Bounds on ground-state properties from bounds on energies

Example 1: BeS at 1.95 Å (singlet), in 6-311G

BeS, with its nuclei 1.95 Å apart along z. Its nuclei are fixed at these points, in Å:
Be 0 0 −1.56
S 0 0 0.39
We keep 8 electrons in 28 localized RHF/6-311G orbitals, and freeze 12 core electrons. Filled in Hartree–Fock: 1 = σ(Be–S), 2 = πx(Be–S), 3 = πy(Be–S), 4 = s(S). Empty: 5 = sp(Be), 6 = σ*(Be–S), 7 = πx*(Be–S), 8 = πy*(Be–S). Outer (empty, and beyond the valence shells): 9–16 = s, s′, px, py, pz, px′, py′, pz′ on Be; 17–28 = s, s′, s′′, px, py, pz, px′, py′, pz′, px′′, py′′, pz′′ on S.

H is the Hamiltonian in these orbitals, defined by its integrals rounded to doubles, and E₀ is its lowest singlet energy, in this finite basis and not the continuum. Energies are in millihartree, measured from the Hartree–Fock energy, rounded to −412.09607 hartree. Hartree–Fock means the solution that our iterations reach, which need not be the lowest. Bounds are proved, rounding errors included, and other numbers are only computed. The bounds are rounded outwards, and the windows between them come from the printed numbers. A solve can stop short of its optimum, usually by under 0.1 millihartree, so two solves of the same program can differ slightly.

A lower bound L comes from a semidefinite program that writes H − L as a sum of squares, plus terms that vanish at this electron number and spin. The P, Q and G conditions supply the squares O†O in which O is a sum of terms a_p a_q (P), of terms a†_p a†_q (Q), or of terms a†_p a_q and a constant (G). The T2′ condition supplies (C + u)†(C + u) + (C + v)(C + v)†, whose three-body parts cancel. Here C is a sum of cubic terms a†_p a_q a_r, and u and v are sums of single annihilators. We use the doublet part of T2′, in which C has spin ½ and is a sum of terms E_pq a_r, where E_pq = a†_p↑ a_q↑ + a†_p↓ a_q↓. The dual program minimizes the energy over one- and two-electron density matrices that give the vanishing terms a zero mean and no allowed square a negative one. No real state need have these relaxed density matrices.

An upper bound comes from a trial state, for which we try two or more choices of orbitals and starting point, suggested by a rough solve with T2′, and keep the most promising. Apart from the bound, we compute the state's second-order perturbation correction, from a random sample of its terms if there are too many to sum. After the rough solve, each solve starts near the trial state's density matrices or from an earlier solution, so a relaxed value that hardly affects the lower bound can stay too close to the trial state's.

A selected-CI trial state of about 1 million determinants in natural orbitals gives E₀ ≤ −113.62, and second-order perturbation theory would lower its energy by less than 0.01. P, Q and G give E₀ ≥ −134.78, so the window between the bounds is 21.16 wide. Adding T2′ gives E₀ ≥ −114.62, a window of 1.00.

To bound the mean of an observable A, let E(λ) be the lowest singlet energy of H + λ(A − m), where m is the trial state's mean, rounded. Every lowest singlet of H has E(λ) ≤ E₀ + λ(⟨A⟩ − m), and E₀ ≤ U = −113.62. So a lower bound L on E(λ) gives ⟨A⟩ ≥ m − (U − L)/λ if λ > 0, and ⟨A⟩ ≤ m + (U − L)/|λ| if λ < 0.

If the window is W at λ = 0 and L falls by χλ²/2, the best |λ| is √(2W/χ), which bounds ⟨A⟩ to within √(2Wχ). We estimate χ as 2σ²/Δ, where σ² is the squared norm of (A − m)ψ and Δ is its mean excitation energy, both within the determinants of the trial state ψ. Each solve also gives the relaxed mean of A, and so that of H itself, which is L − λ(relaxed mean of A − m). At the best λ this equals U. So we raise |λ| if it lies below U, and lower |λ| if it lies above. For each sign we stop when it is near U, when the relaxed mean of A is nearly at the end of its range, or after four tries.

Observable 1 is the probability n↑n↓ that πx(Be–S) holds two electrons. Its mean is 1.000 in Hartree–Fock and m = 0.940 in the trial state. The relaxed density matrices give 0.876 with P, Q and G, and 0.936 with T2′. Here σ² = 0.057 and Δ = 750, so χ ≈ 1.5×10⁻⁴.

With P, Q and G, W ≈ 21, so we start at |λ| = 530 and expect ±0.079.
λ | relaxed mean of A | E(λ) ≥ | ⟨A⟩ | relaxed mean of H − U
530 | 0.000 | −612.90 | ≥ m − 499.28/530 ≥ −0.003 | −1
−530 | 0.984 | −149.76 | ≤ m + 36.14/530 ≤ 1.009 | −13
−890 | 0.989 | −166.63 | ≤ m + 53.01/890 ≤ 1.000 | −9
−1200 | 0.991 | −182.21 | ≤ m + 68.59/1200 ≤ 0.998 | −7
−1500 | 0.993 | −197.81 | ≤ m + 84.19/1500 ≤ 0.997 | −5
So −0.003 ≤ ⟨A⟩ ≤ 0.997. The lower end is no news, as A ≥ 0 in any state.

With T2′, W ≈ 1.0, so we start at |λ| = 120 and expect ±0.017.
λ | relaxed mean of A | E(λ) ≥ | ⟨A⟩ | relaxed mean of H − U
120 | 0.0022 | −205.65 | ≥ m − 92.03/120 ≥ 0.173 | 20.5
22 | 0.580 | −115.53 | ≥ m − 1.91/22 ≥ 0.853 | 6.0
7.5 | 0.930 | −114.66 | ≥ m − 1.04/7.5 ≥ 0.801 | −1.0
15 | 0.908 | −114.78 | ≥ m − 1.16/15 ≥ 0.862 | −0.7
−120 | 0.9611 | −115.93 | ≤ m + 2.31/120 ≤ 0.960 | 0.2
So 0.862 ≤ ⟨A⟩ ≤ 0.960.

Observable 2 is the kinetic energy of the electrons that aren't frozen, in hartree. Its mean is 12.945 in Hartree–Fock and m = 13.185 in the trial state. The relaxed density matrices give 13.243 with P, Q and G, and 13.190 with T2′. Here σ² = 590 and Δ = 130000, so χ ≈ 0.0091.

With P, Q and G, W ≈ 21, so we start at |λ| = 68 and expect ±0.62.
λ | relaxed mean of A | E(λ) ≥ | ⟨A⟩ | relaxed mean of H − U
68 | 9.655 | −265.68 | ≥ m − 152.06/68 ≥ 10.948 | 88
27 | 11.542 | −157.24 | ≥ m − 43.62/27 ≥ 11.569 | 1
−68 | 20.582 | −355.77 | ≤ m + 242.15/68 ≤ 16.747 | 261
−16 | 14.495 | −145.46 | ≤ m + 31.84/16 ≤ 15.175 | −11
−22 | 15.024 | −154.90 | ≤ m + 41.28/22 ≤ 15.062 | −1
So 11.569 ≤ ⟨A⟩ ≤ 15.062.

With T2′, W ≈ 1.0, so we start at |λ| = 15 and expect ±0.13.
λ | relaxed mean of A | E(λ) ≥ | ⟨A⟩ | relaxed mean of H − U
15 | 12.197 | −122.19 | ≥ m − 8.57/15 ≥ 12.613 | 6.2
5.0 | 12.843 | −115.47 | ≥ m − 1.85/5.0 ≥ 12.815 | −0.1
−15 | 14.350 | −123.17 | ≤ m + 9.55/15 ≤ 13.822 | 7.9
−4.5 | 13.519 | −115.38 | ≤ m + 1.76/4.5 ≤ 13.577 | −0.3
−5.7 | 13.609 | −115.83 | ≤ m + 2.21/5.7 ≤ 13.573 | 0.2
So 12.815 ≤ ⟨A⟩ ≤ 13.573.

Observable 3 is the number of electrons in the outer orbitals. Its mean is 0.000 in Hartree–Fock and m = 0.040 in the trial state. The relaxed density matrices give 0.057 with P, Q and G, and 0.041 with T2′. Here σ² = 0.064 and Δ = 1800, so χ ≈ 7.1×10⁻⁵.

With P, Q and G, W ≈ 21, so we start at |λ| = 770 and expect ±0.055.
λ | relaxed mean of A | E(λ) ≥ | ⟨A⟩ | relaxed mean of H − U
770 | 0.017 | −142.73 | ≥ m − 29.11/770 ≥ 0.002 | −11
1200 | 0.011 | −154.18 | ≥ m − 40.56/1200 ≥ 0.006 | −6
1400 | 0.009 | −160.13 | ≥ m − 46.51/1400 ≥ 0.006 | −3
−770 | 5.257 | −1831.90 | ≤ m + 1718.28/770 ≤ 2.272 | 2299
−77 | 0.071 | −136.57 | ≤ m + 22.95/77 ≤ 0.339 | −21
−210 | 0.133 | −143.88 | ≤ m + 30.26/210 ≤ 0.185 | −11
−270 | 0.286 | −152.66 | ≤ m + 39.04/270 ≤ 0.185 | 27
So 0.006 ≤ ⟨A⟩ ≤ 0.185.

With T2′, W ≈ 1.0, so we start at |λ| = 170 and expect ±0.012.
λ | relaxed mean of A | E(λ) ≥ | ⟨A⟩ | relaxed mean of H − U
170 | 0.0284 | −115.64 | ≥ m − 2.02/170 ≥ 0.028 | 0.0
−170 | 0.0714 | −116.89 | ≤ m + 3.27/170 ≤ 0.060 | 2.1
−92 | 0.053 | −115.23 | ≤ m + 1.61/92 ≤ 0.058 | −0.4
−110 | 0.0563 | −115.49 | ≤ m + 1.87/110 ≤ 0.057 | −0.1
So 0.028 ≤ ⟨A⟩ ≤ 0.057.

Observable 4 is the bond order, half the occupation of σ(Be–S) minus half that of σ*(Be–S). Its mean is 1.000 in Hartree–Fock and m = 0.935 in the trial state. The relaxed density matrices give 0.911 with P, Q and G, and 0.933 with T2′. Here σ² = 0.068 and Δ = 950, so χ ≈ 1.4×10⁻⁴.

With P, Q and G, W ≈ 21, so we start at |λ| = 550 and expect ±0.077.
λ | relaxed mean of A | E(λ) ≥ | ⟨A⟩ | relaxed mean of H − U
550 | −0.454 | −478.02 | ≥ m − 364.40/550 ≥ 0.272 | 400
110 | 0.839 | −140.71 | ≥ m − 27.09/110 ≥ 0.688 | −17
190 | 0.716 | −152.72 | ≥ m − 39.10/190 ≥ 0.729 | 3
−550 | 0.975 | −145.93 | ≤ m + 32.31/550 ≤ 0.994 | −10
−790 | 0.982 | −156.40 | ≤ m + 42.78/790 ≤ 0.990 | −6
−940 | 0.984 | −163.57 | ≤ m + 49.95/940 ≤ 0.989 | −4
So 0.729 ≤ ⟨A⟩ ≤ 0.989.

With T2′, W ≈ 1.0, so we start at |λ| = 120 and expect ±0.017.
λ | relaxed mean of A | E(λ) ≥ | ⟨A⟩ | relaxed mean of H − U
120 | 0.8760 | −117.55 | ≥ m − 3.93/120 ≥ 0.902 | 3.2
55 | 0.916 | −115.19 | ≥ m − 1.57/55 ≥ 0.906 | −0.5
72 | 0.908 | −115.58 | ≥ m − 1.96/72 ≥ 0.907 | 0.0
−120 | 0.9531 | −115.70 | ≤ m + 2.08/120 ≤ 0.953 | 0.1
So 0.907 ≤ ⟨A⟩ ≤ 0.953.

Observable 5 is the ionic weight, the sum of n↑n↓ over the orbitals (πy(Be–S) ± πy*(Be–S))/√2, which lie mostly at the bond's two ends. Its mean is 0.500 in Hartree–Fock and m = 0.430 in the trial state. The relaxed density matrices give 0.397 with P, Q and G, and 0.427 with T2′. Here σ² = 0.25 and Δ = 640, so χ ≈ 7.8×10⁻⁴.

With P, Q and G, W ≈ 21, so we start at |λ| = 230 and expect ±0.18.
λ | relaxed mean of A | E(λ) ≥ | ⟨A⟩ | relaxed mean of H − U
230 | 0.007 | −213.20 | ≥ m − 99.58/230 ≥ −0.003 | −2
−230 | 0.764 | −174.84 | ≤ m + 61.22/230 ≤ 0.697 | 16
−170 | 0.679 | −157.37 | ≤ m + 43.75/170 ≤ 0.688 | −1
So −0.003 ≤ ⟨A⟩ ≤ 0.688. The lower end is no news, as A ≥ 0 in any state.

With T2′, W ≈ 1.0, so we start at |λ| = 51 and expect ±0.039.
λ | relaxed mean of A | E(λ) ≥ | ⟨A⟩ | relaxed mean of H − U
51 | 0.234 | −116.80 | ≥ m − 3.18/51 ≥ 0.367 | 6.8
16 | 0.408 | −114.81 | ≥ m − 1.19/16 ≥ 0.355 | −0.8
27 | 0.393 | −115.14 | ≥ m − 1.52/27 ≥ 0.373 | −0.5
32 | 0.386 | −115.33 | ≥ m − 1.71/32 ≥ 0.376 | −0.3
−51 | 0.488 | −116.03 | ≤ m + 2.41/51 ≤ 0.478 | 0.5
−40 | 0.475 | −115.47 | ≤ m + 1.85/40 ≤ 0.477 | 0.0
So 0.376 ≤ ⟨A⟩ ≤ 0.477.

Observable 6 is the number of electrons in the orbitals that Hartree–Fock leaves empty. Its mean is 0.000 in Hartree–Fock and m = 0.264 in the trial state. The relaxed density matrices give 0.427 with P, Q and G, and 0.277 with T2′. Here σ² = 0.48 and Δ = 920, so χ ≈ 0.0010.

With P, Q and G, W ≈ 21, so we start at |λ| = 200 and expect ±0.20.
λ | relaxed mean of A | E(λ) ≥ | ⟨A⟩ | relaxed mean of H − U
200 | 0.124 | −146.46 | ≥ m − 32.84/200 ≥ 0.099 | −5
230 | 0.112 | −150.84 | ≥ m − 37.22/230 ≥ 0.102 | −2
−200 | 2.520 | −375.27 | ≤ m + 261.65/200 ≤ 1.573 | 190
−56 | 1.266 | −174.54 | ≤ m + 60.92/56 ≤ 1.352 | −5
−72 | 1.299 | −190.81 | ≤ m + 77.19/72 ≤ 1.337 | −3
So 0.102 ≤ ⟨A⟩ ≤ 1.337.

With T2′, W ≈ 1.0, so we start at |λ| = 45 and expect ±0.045.
λ | relaxed mean of A | E(λ) ≥ | ⟨A⟩ | relaxed mean of H − U
45 | 0.205 | −115.81 | ≥ m − 2.19/45 ≥ 0.215 | 0.5
36 | 0.216 | −115.33 | ≥ m − 1.71/36 ≥ 0.216 | 0.0
−45 | 1.238 | −137.15 | ≤ m + 23.53/45 ≤ 0.787 | 20.3
−8.4 | 0.300 | −114.81 | ≤ m + 1.19/8.4 ≤ 0.406 | −0.9
−17 | 0.369 | −115.31 | ≤ m + 1.69/17 ≤ 0.364 | 0.1
So 0.216 ≤ ⟨A⟩ ≤ 0.364.

Example 2: thioformaldehyde with its C–H3 and C–H4 bonds stretched to 1.55 Å, in cc-pVDZ

The definitions and methods carry over from above, with every symbol now referring to this example.

Thioformaldehyde (CH₂S, SMILES C=S), with its C–H3 and C–H4 bonds stretched from 1.08 to 1.55 Å. Its nuclei are fixed at these points, in Å:
C 0 0 1.003
S 0 0 −0.603
H3 0 −1.32 1.814
H4 0 1.32 1.814
We keep 12 electrons in 36 localized RHF/cc-pVDZ orbitals, and freeze 12 core electrons. Filled in Hartree–Fock: 1 = σ(C–S), 2 = πx(C–S), 3 = σ(C–H3), 4 = σ(C–H4), 5 = s(S), 6 = py(S). Empty: 7 = σ*(C–S), 8 = πx*(C–S), 9 = σ*(C–H3), 10 = σ*(C–H4). Outer (empty, and beyond the valence shells): 11–19 = s, px, py, pz, dxy, dyz, dz², dxz, dx²−y² on C; 20–28 = s, px, py, pz, dxy, dyz, dz², dxz, dx²−y² on S; 29–32 = s, px, py, pz on H3; 33–36 = s, px, py, pz on H4.

Energies are in millihartree, measured from the Hartree–Fock energy, rounded to −436.39081 hartree.

A selected-CI trial state of about 500,000 determinants in localized orbitals gives E₀ ≤ −323.84, and second-order perturbation theory would lower its energy by 7.6. P, Q and G give E₀ ≥ −432.24, so the window between the bounds is 108.40 wide. Adding T2′ gives E₀ ≥ −336.73, a window of 12.89.

Every lowest singlet of H has E(λ) ≤ E₀ + λ(⟨A⟩ − m), and E₀ ≤ U = −323.84.

Observable 1 is the product S·S′ of the spins in the orbitals (σ(C–H3) ± σ*(C–H3))/√2, which lie mostly at the bond's two ends. Its mean is −0.375 in Hartree–Fock and m = −0.470 in the trial state. The relaxed density matrices give −0.486 with P, Q and G, and −0.467 with T2′. Here σ² = 0.13 and Δ = 1100, so χ ≈ 2.4×10⁻⁴.

With P, Q and G, W ≈ 110, so we start at |λ| = 960 and expect ±0.23.
λ | relaxed mean of A | E(λ) ≥ | ⟨A⟩ | relaxed mean of H − U
960 | −0.657 | −549.39 | ≥ m − 225.55/960 ≥ −0.705 | −46
1300 | −0.681 | −617.44 | ≥ m − 293.60/1300 ≥ −0.696 | −19
−960 | 0.202 | −853.22 | ≤ m + 529.38/960 ≤ 0.082 | 116
−650 | 0.175 | −648.50 | ≤ m + 324.66/650 ≤ 0.030 | 95
−460 | 0.088 | −531.14 | ≤ m + 207.30/460 ≤ −0.019 | 49
−380 | −0.042 | −491.29 | ≤ m + 167.45/380 ≤ −0.029 | −5
So −0.696 ≤ ⟨A⟩ ≤ −0.029.

With T2′, W ≈ 13, so we start at |λ| = 330 and expect ±0.079.
λ | relaxed mean of A | E(λ) ≥ | ⟨A⟩ | relaxed mean of H − U
330 | −0.555 | −351.17 | ≥ m − 27.33/330 ≥ −0.553 | 1
−330 | −0.291 | −360.12 | ≤ m + 36.28/330 ≤ −0.360 | 23
−190 | −0.395 | −343.83 | ≤ m + 19.99/190 ≤ −0.364 | −6
−230 | −0.375 | −347.23 | ≤ m + 23.39/230 ≤ −0.368 | −2
So −0.553 ≤ ⟨A⟩ ≤ −0.368.

Observable 2 is the net charge of C, from intrinsic atomic orbitals (built on a minimal ANO-RCC basis), with any outer orbital counted on its own atom. Its mean is −0.148 in Hartree–Fock and m = −0.175 in the trial state. The relaxed density matrices give −0.215 with P, Q and G, and −0.178 with T2′. Here σ² = 1.1 and Δ = 900, so χ ≈ 0.0024.

With P, Q and G, W ≈ 110, so we start at |λ| = 300 and expect ±0.73.
λ | relaxed mean of A | E(λ) ≥ | ⟨A⟩ | relaxed mean of H − U
300 | −1.380 | −607.56 | ≥ m − 283.72/300 ≥ −1.121 | 78
220 | −1.019 | −525.85 | ≥ m − 202.01/220 ≥ −1.094 | −16
−300 | 0.714 | −561.67 | ≤ m + 237.83/300 ≤ 0.618 | 29
So −1.094 ≤ ⟨A⟩ ≤ 0.618.

With T2′, W ≈ 13, so we start at |λ| = 100 and expect ±0.25.
λ | relaxed mean of A | E(λ) ≥ | ⟨A⟩ | relaxed mean of H − U
100 | −0.528 | −354.30 | ≥ m − 30.46/100 ≥ −0.480 | 5
84 | −0.470 | −349.12 | ≥ m − 25.28/84 ≥ −0.476 | 0
−100 | 0.152 | −353.00 | ≤ m + 29.16/100 ≤ 0.117 | 4
−88 | 0.113 | −349.30 | ≤ m + 25.46/88 ≤ 0.115 | 0
So −0.476 ≤ ⟨A⟩ ≤ 0.115.

Observable 3 is the bond order, half the occupation of σ(C–H3) minus half that of σ*(C–H3). Its mean is 1.000 in Hartree–Fock and m = 0.924 in the trial state. The relaxed density matrices give 0.888 with P, Q and G, and 0.914 with T2′. Here σ² = 0.12 and Δ = 1100, so χ ≈ 2.2×10⁻⁴.

With P, Q and G, W ≈ 110, so we start at |λ| = 1000 and expect ±0.22.
λ | relaxed mean of A | E(λ) ≥ | ⟨A⟩ | relaxed mean of H − U
1000 | −0.864 | −1553.97 | ≥ m − 1230.13/1000 ≥ −0.307 | 558
370 | −0.076 | −552.83 | ≥ m − 228.99/370 ≥ 0.305 | 141
240 | 0.564 | −466.07 | ≥ m − 142.23/240 ≥ 0.331 | −56
290 | 0.341 | −489.40 | ≥ m − 165.56/290 ≥ 0.353 | 4
−1000 | 0.977 | −461.67 | ≤ m + 137.83/1000 ≤ 1.062 | −85
−2300 | 0.990 | −540.65 | ≤ m + 216.81/2300 ≤ 1.019 | −65
−3900 | 0.994 | −649.85 | ≤ m + 326.01/3900 ≤ 1.008 | −53
−5600 | 0.996 | −771.17 | ≤ m + 447.33/5600 ≤ 1.004 | −44
So 0.353 ≤ ⟨A⟩ ≤ 1.004. The upper end is no news, as A ≤ 1 in any state.

With T2′, W ≈ 13, so we start at |λ| = 340 and expect ±0.076.
λ | relaxed mean of A | E(λ) ≥ | ⟨A⟩ | relaxed mean of H − U
340 | 0.072 | −416.69 | ≥ m − 92.85/340 ≥ 0.650 | 197
74 | 0.881 | −338.58 | ≥ m − 14.74/74 ≥ 0.724 | −12
150 | 0.815 | −344.03 | ≥ m − 20.19/150 ≥ 0.789 | −4
180 | 0.770 | −347.90 | ≥ m − 24.06/180 ≥ 0.790 | 4
−340 | 0.962 | −343.72 | ≤ m + 19.88/340 ≤ 0.983 | −7
−520 | 0.971 | −351.49 | ≤ m + 27.65/520 ≤ 0.978 | −3
−610 | 0.974 | −355.87 | ≤ m + 32.03/610 ≤ 0.977 | −2
So 0.790 ≤ ⟨A⟩ ≤ 0.977.

Observable 4 is the occupation of py(S). Its mean is 2.000 in Hartree–Fock and m = 1.946 in the trial state. The relaxed density matrices give 1.825 with P, Q and G, and 1.931 with T2′. Here σ² = 0.070 and Δ = 1600, so χ ≈ 8.8×10⁻⁵.

With P, Q and G, W ≈ 110, so we start at |λ| = 1600 and expect ±0.14.
λ | relaxed mean of A | E(λ) ≥ | ⟨A⟩ | relaxed mean of H − U
1600 | 0.011 | −3147.16 | ≥ m − 2823.32/1600 ≥ 0.181 | 273
810 | 0.034 | −1625.13 | ≥ m − 1301.29/810 ≥ 0.339 | 247
420 | 0.116 | −889.54 | ≥ m − 565.70/420 ≥ 0.599 | 203
240 | 0.701 | −592.75 | ≥ m − 268.91/240 ≥ 0.825 | 30
−1600 | 1.985 | −460.75 | ≤ m + 136.91/1600 ≤ 2.032 | −75
−3100 | 1.992 | −525.67 | ≤ m + 201.83/3100 ≤ 2.012 | −59
−4800 | 1.995 | −607.27 | ≤ m + 283.43/4800 ≤ 2.006 | −48
−6600 | 1.997 | −697.83 | ≤ m + 373.99/6600 ≤ 2.003 | −37
So 0.825 ≤ ⟨A⟩ ≤ 2.003. The upper end is no news, as A ≤ 2 in any state.

With T2′, W ≈ 13, so we start at |λ| = 540 and expect ±0.048.
λ | relaxed mean of A | E(λ) ≥ | ⟨A⟩ | relaxed mean of H − U
540 | 0.045 | −1021.11 | ≥ m − 697.27/540 ≥ 0.654 | 329
89 | 1.847 | −339.75 | ≥ m − 15.91/89 ≥ 1.767 | −7
130 | 1.063 | −364.22 | ≥ m − 40.38/130 ≥ 1.635 | 74
100 | 1.614 | −341.80 | ≥ m − 17.96/100 ≥ 1.766 | 15
−540 | 1.973 | −343.47 | ≤ m + 19.63/540 ≤ 1.983 | −5
−720 | 1.977 | −348.71 | ≤ m + 24.87/720 ≤ 1.981 | −3
So 1.767 ≤ ⟨A⟩ ≤ 1.981.

Observable 5 is the number of electrons in the orbitals that Hartree–Fock leaves empty. Its mean is 0.000 in Hartree–Fock and m = 0.409 in the trial state. The relaxed density matrices give 0.666 with P, Q and G, and 0.468 with T2′. Here σ² = 0.76 and Δ = 1600, so χ ≈ 9.5×10⁻⁴.

With P, Q and G, W ≈ 110, so we start at |λ| = 480 and expect ±0.46.
λ | relaxed mean of A | E(λ) ≥ | ⟨A⟩ | relaxed mean of H − U
480 | 0.193 | −465.67 | ≥ m − 141.83/480 ≥ 0.113 | −38
610 | 0.159 | −496.14 | ≥ m − 172.30/610 ≥ 0.126 | −20
−480 | 6.106 | −1755.86 | ≤ m + 1432.02/480 ≤ 3.393 | 1303
−120 | 1.688 | −513.61 | ≤ m + 189.77/120 ≤ 1.991 | −36
−160 | 2.097 | −572.94 | ≤ m + 249.10/160 ≤ 1.966 | 21
So 0.126 ≤ ⟨A⟩ ≤ 1.966.

With T2′, W ≈ 13, so we start at |λ| = 170 and expect ±0.16.
λ | relaxed mean of A | E(λ) ≥ | ⟨A⟩ | relaxed mean of H − U
170 | 0.273 | −346.25 | ≥ m − 22.41/170 ≥ 0.277 | 1
−170 | 2.035 | −459.08 | ≤ m + 135.24/170 ≤ 1.205 | 141
−44 | 0.580 | −341.58 | ≤ m + 17.74/44 ≤ 0.813 | −10
−74 | 0.741 | −348.69 | ≤ m + 24.85/74 ≤ 0.745 | 0
So 0.277 ≤ ⟨A⟩ ≤ 0.745.

Observable 6 is the probability n↑n↓ that σ*(C–H4) holds two electrons. Its mean is 0.000 in Hartree–Fock and m = 0.026 in the trial state. The relaxed density matrices give 0.042 with P, Q and G, and 0.028 with T2′. Here σ² = 0.026 and Δ = 940, so χ ≈ 5.5×10⁻⁵.

With P, Q and G, W ≈ 110, so we start at |λ| = 2000 and expect ±0.11.
λ | relaxed mean of A | E(λ) ≥ | ⟨A⟩ | relaxed mean of H − U
2000 | 0.002 | −467.09 | ≥ m − 143.25/2000 ≥ −0.046 | −95
−2000 | 0.965 | −1734.58 | ≤ m + 1410.74/2000 ≤ 0.732 | 467
−800 | 0.810 | −652.80 | ≤ m + 328.96/800 ≤ 0.438 | 298
−390 | 0.178 | −457.42 | ≤ m + 133.58/390 ≤ 0.369 | −74
−550 | 0.415 | −497.78 | ≤ m + 173.94/550 ≤ 0.343 | 40
So −0.046 ≤ ⟨A⟩ ≤ 0.343. The lower end is no news, as A ≥ 0 in any state.

With T2′, W ≈ 13, so we start at |λ| = 690 and expect ±0.038.
λ | relaxed mean of A | E(λ) ≥ | ⟨A⟩ | relaxed mean of H − U
690 | 0.008 | −344.55 | ≥ m − 20.71/690 ≥ −0.005 | −8
1200 | 0.004 | −354.91 | ≥ m − 31.07/1200 ≥ 0.000 | −5
1600 | 0.0029 | −363.90 | ≥ m − 40.06/1600 ≥ 0.000 | −3
1900 | 0.0023 | −370.91 | ≥ m − 47.07/1900 ≥ 0.001 | −2
−690 | 0.719 | −458.23 | ≤ m + 134.39/690 ≤ 0.221 | 344
−110 | 0.039 | −337.52 | ≤ m + 13.68/110 ≤ 0.151 | −12
−260 | 0.068 | −341.36 | ≤ m + 17.52/260 ≤ 0.094 | −7
−320 | 0.089 | −344.45 | ≤ m + 20.61/320 ≤ 0.091 | 0
So 0.001 ≤ ⟨A⟩ ≤ 0.091.

Example 3: CN⁻ at 1.40 Å (singlet), in 6-31G

The definitions and methods carry over from above, with every symbol now referring to this example.

CN⁻, with its nuclei 1.40 Å apart along z. Its nuclei are fixed at these points, in Å:
C 0 0 −0.754
N 0 0 0.646
We keep 10 electrons in 16 localized RHF/6-31G orbitals, and freeze 4 core electrons. Filled in Hartree–Fock: 1 = sp(C), 2 = σ(C–N), 3 = πx(C–N), 4 = πy(C–N), 5 = sp(N). Empty: 6 = σ*(C–N), 7 = πx*(C–N), 8 = πy*(C–N). Outer (empty, and beyond the valence shells): 9–12 = s, px, py, pz on C; 13–16 = s, px, py, pz on N.

Energies are in millihartree, measured from the Hartree–Fock energy, rounded to −92.16483 hartree.

A selected-CI trial state of about 1 million determinants in localized orbitals gives E₀ ≤ −245.99, and second-order perturbation theory would lower its energy by less than 0.01. P, Q and G give E₀ ≥ −295.89, so the window between the bounds is 49.90 wide. Adding T2′ gives E₀ ≥ −248.50, a window of 2.51.

Every lowest singlet of H has E(λ) ≤ E₀ + λ(⟨A⟩ − m), and E₀ ≤ U = −245.99.

Observable 1 is the occupation of πy(C–N). Its mean is 2.000 in Hartree–Fock and m = 1.889 in the trial state. The relaxed density matrices give 1.867 with P, Q and G, and 1.885 with T2′. Here σ² = 0.16 and Δ = 1100, so χ ≈ 2.9×10⁻⁴.

With P, Q and G, W ≈ 50, so we start at |λ| = 590 and expect ±0.17.
λ | relaxed mean of A | E(λ) ≥ | ⟨A⟩ | relaxed mean of H − U
590 | 0.061 | −931.24 | ≥ m − 685.25/590 ≥ 0.727 | 393
180 | 1.501 | −320.93 | ≥ m − 74.94/180 ≥ 1.472 | −5
−590 | 1.963 | −322.53 | ≤ m + 76.54/590 ≤ 2.019 | −33
−1100 | 1.977 | −364.47 | ≤ m + 118.48/1100 ≤ 1.997 | −22
−1500 | 1.982 | −400.79 | ≤ m + 154.80/1500 ≤ 1.993 | −15
−1800 | 1.985 | −429.21 | ≤ m + 183.22/1800 ≤ 1.991 | −10
So 1.472 ≤ ⟨A⟩ ≤ 1.991.

With T2′, W ≈ 2.5, so we start at |λ| = 130 and expect ±0.038.
λ | relaxed mean of A | E(λ) ≥ | ⟨A⟩ | relaxed mean of H − U
130 | 1.752 | −255.51 | ≥ m − 9.52/130 ≥ 1.815 | 8.3
58 | 1.849 | −249.69 | ≥ m − 3.70/58 ≥ 1.825 | −1.4
77 | 1.832 | −250.61 | ≥ m − 4.62/77 ≥ 1.829 | −0.2
−130 | 1.924 | −250.82 | ≤ m + 4.83/130 ≤ 1.927 | −0.3
So 1.829 ≤ ⟨A⟩ ≤ 1.927.

Observable 2 is the number of electrons in the orbitals that Hartree–Fock leaves empty. Its mean is 0.000 in Hartree–Fock and m = 0.322 in the trial state. The relaxed density matrices give 0.416 with P, Q and G, and 0.336 with T2′. Here σ² = 0.63 and Δ = 1500, so χ ≈ 8.4×10⁻⁴.

With P, Q and G, W ≈ 50, so we start at |λ| = 350 and expect ±0.29.
λ | relaxed mean of A | E(λ) ≥ | ⟨A⟩ | relaxed mean of H − U
350 | 0.166 | −319.00 | ≥ m − 73.01/350 ≥ 0.113 | −18
450 | 0.140 | −335.96 | ≥ m − 89.97/450 ≥ 0.122 | −8
−350 | 3.844 | −809.15 | ≤ m + 563.16/350 ≤ 1.932 | 670
−81 | 0.626 | −310.98 | ≤ m + 64.99/81 ≤ 1.125 | −40
−140 | 0.964 | −337.46 | ≤ m + 91.47/140 ≤ 0.976 | −2
So 0.122 ≤ ⟨A⟩ ≤ 0.976.

With T2′, W ≈ 2.5, so we start at |λ| = 77 and expect ±0.065.
λ | relaxed mean of A | E(λ) ≥ | ⟨A⟩ | relaxed mean of H − U
77 | 0.256 | −250.77 | ≥ m − 4.78/77 ≥ 0.259 | 0.3
−77 | 0.495 | −254.89 | ≤ m + 8.90/77 ≤ 0.438 | 4.4
−44 | 0.411 | −250.66 | ≤ m + 4.67/44 ≤ 0.429 | −0.8
−51 | 0.426 | −251.34 | ≤ m + 5.35/51 ≤ 0.427 | 0.0
So 0.259 ≤ ⟨A⟩ ≤ 0.427.

Observable 3 is the dipole moment along z, about the origin, in atomic units, with the nuclei and any core included. Its mean is −0.099 in Hartree–Fock and m = 0.154 in the trial state. The relaxed density matrices give 0.160 with P, Q and G, and 0.158 with T2′. Here σ² = 7.0 and Δ = 630, so χ ≈ 0.022.

With P, Q and G, W ≈ 50, so we start at |λ| = 67 and expect ±1.5.
λ | relaxed mean of A | E(λ) ≥ | ⟨A⟩ | relaxed mean of H − U
67 | −1.477 | −350.84 | ≥ m − 104.85/67 ≥ −1.411 | 4
−67 | 1.840 | −352.48 | ≤ m + 106.49/67 ≤ 1.744 | 6
So −1.411 ≤ ⟨A⟩ ≤ 1.744.

With T2′, W ≈ 2.5, so we start at |λ| = 15 and expect ±0.33.
λ | relaxed mean of A | E(λ) ≥ | ⟨A⟩ | relaxed mean of H − U
15 | −0.214 | −251.23 | ≥ m − 5.24/15 ≥ −0.196 | 0.3
−15 | 0.531 | −251.36 | ≤ m + 5.37/15 ≤ 0.512 | 0.3
So −0.196 ≤ ⟨A⟩ ≤ 0.512.

Observable 4 is the net charge of N, from intrinsic atomic orbitals (built on a minimal ANO-RCC basis), with any outer orbital counted on its own atom. Its mean is −0.599 in Hartree–Fock and m = −0.508 in the trial state. The relaxed density matrices give −0.501 with P, Q and G, and −0.506 with T2′. Here σ² = 0.73 and Δ = 1000, so χ ≈ 0.0015.

With P, Q and G, W ≈ 50, so we start at |λ| = 260 and expect ±0.39.
λ | relaxed mean of A | E(λ) ≥ | ⟨A⟩ | relaxed mean of H − U
260 | −1.036 | −362.99 | ≥ m − 117.00/260 ≥ −0.958 | 20
220 | −0.952 | −343.56 | ≥ m − 97.57/220 ≥ −0.952 | 0
−260 | 0.013 | −364.99 | ≤ m + 119.00/260 ≤ −0.050 | 16
−220 | −0.065 | −345.63 | ≤ m + 99.64/220 ≤ −0.055 | −2
So −0.952 ≤ ⟨A⟩ ≤ −0.055.

With T2′, W ≈ 2.5, so we start at |λ| = 58 and expect ±0.087.
λ | relaxed mean of A | E(λ) ≥ | ⟨A⟩ | relaxed mean of H − U
58 | −0.625 | −251.81 | ≥ m − 5.82/58 ≥ −0.609 | 1.0
49 | −0.606 | −250.85 | ≥ m − 4.86/49 ≥ −0.608 | −0.1
−58 | −0.389 | −252.01 | ≤ m + 6.02/58 ≤ −0.404 | 0.9
−49 | −0.407 | −251.02 | ≤ m + 5.03/49 ≤ −0.405 | −0.1
So −0.608 ≤ ⟨A⟩ ≤ −0.405.

Observable 5 is the product S·S′ of the spins in the orbitals (πy(C–N) ± πy*(C–N))/√2, which lie mostly at the bond's two ends. Its mean is −0.375 in Hartree–Fock and m = −0.464 in the trial state. The relaxed density matrices give −0.471 with P, Q and G, and −0.464 with T2′. Here σ² = 0.14 and Δ = 720, so χ ≈ 3.9×10⁻⁴.

With P, Q and G, W ≈ 50, so we start at |λ| = 510 and expect ±0.20.
λ | relaxed mean of A | E(λ) ≥ | ⟨A⟩ | relaxed mean of H − U
510 | −0.654 | −361.37 | ≥ m − 115.38/510 ≥ −0.691 | −18
660 | −0.673 | −391.37 | ≥ m − 145.38/660 ≥ −0.685 | −7
−510 | 0.018 | −403.95 | ≤ m + 157.96/510 ≤ −0.154 | 88
−290 | −0.244 | −330.17 | ≤ m + 84.18/290 ≤ −0.173 | −20
−350 | −0.190 | −344.97 | ≤ m + 98.98/350 ≤ −0.181 | −3
So −0.685 ≤ ⟨A⟩ ≤ −0.181.

With T2′, W ≈ 2.5, so we start at |λ| = 110 and expect ±0.044.
λ | relaxed mean of A | E(λ) ≥ | ⟨A⟩ | relaxed mean of H − U
110 | −0.515 | −251.39 | ≥ m − 5.40/110 ≥ −0.514 | 0.2
−110 | −0.401 | −251.85 | ≤ m + 5.86/110 ≤ −0.410 | 1.1
−91 | −0.413 | −250.77 | ≤ m + 4.78/91 ≤ −0.411 | −0.1
So −0.514 ≤ ⟨A⟩ ≤ −0.411.

Observable 6 is the number of electrons in the outer orbitals. Its mean is 0.000 in Hartree–Fock and m = 0.061 in the trial state. The relaxed density matrices give 0.096 with P, Q and G, and 0.063 with T2′. Here σ² = 0.10 and Δ = 2300, so χ ≈ 8.7×10⁻⁵.

With P, Q and G, W ≈ 50, so we start at |λ| = 1100 and expect ±0.093.
λ | relaxed mean of A | E(λ) ≥ | ⟨A⟩ | relaxed mean of H − U
1100 | 0.027 | −307.24 | ≥ m − 61.25/1100 ≥ 0.005 | −24
1600 | 0.019 | −326.55 | ≥ m − 80.56/1600 ≥ 0.010 | −13
1900 | 0.015 | −339.79 | ≥ m − 93.80/1900 ≥ 0.011 | −6
−1100 | 6.363 | −2172.26 | ≤ m + 1926.27/1100 ≤ 1.813 | 5006
−110 | 0.117 | −300.88 | ≤ m + 54.89/110 ≤ 0.560 | −49
−310 | 0.183 | −317.93 | ≤ m + 71.94/310 ≤ 0.294 | −34
−400 | 0.238 | −331.21 | ≤ m + 85.22/400 ≤ 0.275 | −14
So 0.011 ≤ ⟨A⟩ ≤ 0.275.

With T2′, W ≈ 2.5, so we start at |λ| = 240 and expect ±0.021.
λ | relaxed mean of A | E(λ) ≥ | ⟨A⟩ | relaxed mean of H − U
240 | 0.044 | −250.44 | ≥ m − 4.45/240 ≥ 0.042 | −0.4
−240 | 0.101 | −252.93 | ≤ m + 6.94/240 ≤ 0.090 | 2.7
−160 | 0.085 | −250.43 | ≤ m + 4.44/160 ≤ 0.089 | −0.6
−180 | 0.088 | −250.94 | ≤ m + 4.95/180 ≤ 0.089 | −0.1
So 0.042 ≤ ⟨A⟩ ≤ 0.089.